Anticommuting sets for a compass model on an infinite decorated chain of three sites per cell

Each site has a spin ½ with Pauli matrices X, Y, Z, and a string is a product of these. H is the sum of h over all shifts of the site numbers by multiples of 3. Enclose the ground-state energy per cell, e₀, for
  (a) h = 3Z₁Z₂ + 3Y₁Y₃ + X₁X₅ + 3X₂X₆
  (b) h = Y₁Y₂ + 2X₁X₃ + 2Z₁Z₅ + X₂X₆
  (c) h = −2Y₁Y₂ − 4Z₁Z₃ − 3X₁X₅ − 2X₂X₆

Bounds are rounded outwards (lower ones down, upper ones up). Percentages come from the rounded numbers as printed.

(a) Giving each term its own lowest eigenvalue, e₀ ≥ −10. After averaging the state over shifts, a string and its shifts have the same mean. These terms anticommute:
  Z₁Z₂ with Y₁Y₃, X₁X₅, X₂X₆
  Y₁Y₃ with X₁X₅
  X₁X₅ with Z₄Z₅
  X₂X₆ with Y₄Y₆
A sum Σ aP of mutually anticommuting strings squares to Σ a², so it is at least −√(Σ a²). Splitting the terms into such groups,
  3Z₁Z₂ + 3Y₁Y₃ + X₁X₅ ≥ −√(9 + 9 + 1) = −√19
  3X₂X₆ ≥ −3
and e₀ ≥ −3 − √19 ≥ −7.3589.

Putting a = ⟨P⟩ gives Σ⟨P⟩² ≤ 1 on any such set. These inequalities can be added with weights, even where the sets overlap. The weighted sets
  4 × {Z₁Z₂, Y₁Y₃, X₁X₅}
  3 × {Z₁Z₂, X₂X₆}
  3 × {X₂X₆, Y₄Y₆}
add up to 7⟨Z₁Z₂⟩² + 7⟨Y₁Y₃⟩² + 4⟨X₁X₅⟩² + 6⟨X₂X₆⟩² ≤ 10. By Cauchy–Schwarz, with each squared coupling divided by its coefficient in that sum,
  ⟨h⟩² ≤ 10·(9/7 + 9/7 + 1/4 + 9/6) = 605/14,
so e₀ ≥ −11√70/14 ≥ −6.5738.

For an upper bound, take these blocks side by side (unnormalized, with Z = 1 on ↑), repeated every six sites:
  4|↑↑↑⟩ − |↑↑↓⟩ − 6|↑↓↑⟩ + 3|↑↓↓⟩ − 4|↓↑↑⟩ + 7|↓↑↓⟩ + 2|↓↓↑⟩ − 4|↓↓↓⟩ on sites 1, 2 and 3, with ⟨X₁⟩ = −94/147, ⟨X₂⟩ = −6/7, ⟨X₃⟩ = −116/147, ⟨Y₁Y₃⟩ = −4/7, ⟨Z₁Z₂⟩ = −73/147
  3|↑↑↑⟩ + 2|↑↑↓⟩ + 6|↑↓↑⟩ + 5|↑↓↓⟩ + |↓↑↑⟩ + 4|↓↑↓⟩ + 3|↓↓↓⟩ on sites 4, 5 and 6, with ⟨X₄⟩ = 13/25, ⟨X₅⟩ = ⟨X₆⟩ = 4/5, ⟨Y₄Y₆⟩ = ⟨Z₄Z₅⟩ = −14/25
A term's mean is the product of its parts' means in the blocks. The terms of h and of its shift by 3 give e₀ ≤ [3·(−73/147) + 3·(−4/7) + (−94/147)·(4/5) + 3·(−6/7)·(4/5) + 3·(−14/25) + 3·(−14/25) + (13/25)·(−6/7) + 3·(4/5)·(−116/147)]/2 = −6023/1050 ≤ −5.7361.

Hence −6.5738 ≤ e₀ ≤ −5.7361, a gap of 15% of the trial energy's depth below the spectrum's mean (at 0). A ring of 12 sites gives −5.952 (uncertified).

(b) Term by term, e₀ ≥ −6. These terms anticommute:
  Y₁Y₂ with X₁X₃, Z₁Z₅, X₂X₆
  X₁X₃ with Z₁Z₅
  Z₁Z₅ with Y₄Y₅, X₅X₉
Grouping the terms,
  Y₁Y₂ + 2X₁X₃ + 2Z₁Z₅ ≥ −√(1 + 4 + 4) = −3
  X₂X₆ ≥ −1
and e₀ ≥ −4.

The weighted sets
  2 × {Y₁Y₂, X₁X₃, Z₁Z₅}
  1 × {Z₁Z₅, Y₄Y₅, X₅X₉}
add up to 3⟨Y₁Y₂⟩² + 2⟨X₁X₃⟩² + 3⟨Z₁Z₅⟩² + ⟨X₂X₆⟩² ≤ 3. By Cauchy–Schwarz,
  ⟨h⟩² ≤ 3·(1/3 + 4/2 + 4/3 + 1) = 14,
so e₀ ≥ −√14 ≥ −3.7417.

For an upper bound, take these blocks side by side, repeated every three sites:
  |↑↑⟩ − 2|↑↓⟩ − 2|↓↑⟩ + |↓↓⟩ on sites 1 and 5, with ⟨X₁⟩ = ⟨X₅⟩ = −4/5, ⟨Y₁⟩ = ⟨Y₅⟩ = 0, ⟨Z₁Z₅⟩ = −3/5
  |↑⟩ + |↓⟩ on site 3, with ⟨X₃⟩ = 1
This gives ⟨h⟩ = 2·(−4/5) + 2·(−3/5) − 4/5 = −18/5 = −3.6.

Hence −3.7417 ≤ e₀ ≤ −3.6, a gap of 3.9% of the trial energy's depth below the spectrum's mean (at 0). A ring of 12 sites gives −3.722.

(c) Term by term, e₀ ≥ −11. These terms anticommute:
  Y₁Y₂ with Z₁Z₃, X₁X₅, X₂X₆
  Z₁Z₃ with X₁X₅
  X₁X₅ with Y₄Y₅
  X₂X₆ with Z₄Z₆
Grouping the terms,
  −2Y₁Y₂ − 4Z₁Z₃ − 3X₁X₅ ≥ −√(4 + 16 + 9) = −√29
  −2X₂X₆ ≥ −2
and e₀ ≥ −2 − √29 ≥ −7.3852.

The weighted sets
  2 × {Y₁Y₂, Z₁Z₃, X₁X₅}
  1 × {X₂X₆, Z₄Z₆}
add up to 2⟨Y₁Y₂⟩² + 3⟨Z₁Z₃⟩² + 2⟨X₁X₅⟩² + ⟨X₂X₆⟩² ≤ 3. By Cauchy–Schwarz,
  ⟨h⟩² ≤ 3·(4/2 + 16/3 + 9/2 + 4) = 95/2,
so e₀ ≥ −√190/2 ≥ −6.8921.

For an upper bound, take the state, repeated every three sites:
  2|↑↑↑⟩ − 2|↑↑↓⟩ − |↑↓↑⟩ + |↑↓↓⟩ − |↓↑↑⟩ + |↓↑↓⟩ + 2|↓↓↑⟩ − 2|↓↓↓⟩ on sites 1, 3 and 5, with ⟨Y₁⟩ = ⟨Y₅⟩ = 0, ⟨X₃⟩ = −4/5, ⟨X₅⟩ = −1, ⟨X₁X₅⟩ = 4/5, ⟨Z₁Z₃⟩ = 3/5
This gives ⟨h⟩ = −4·(3/5) − 3·(4/5) − 2·(−1)·(−4/5) = −32/5 = −6.4.

Hence −6.8921 ≤ e₀ ≤ −6.4, a gap of 7.7% of the trial energy's depth below the spectrum's mean (at 0). A ring of 12 sites gives −6.656.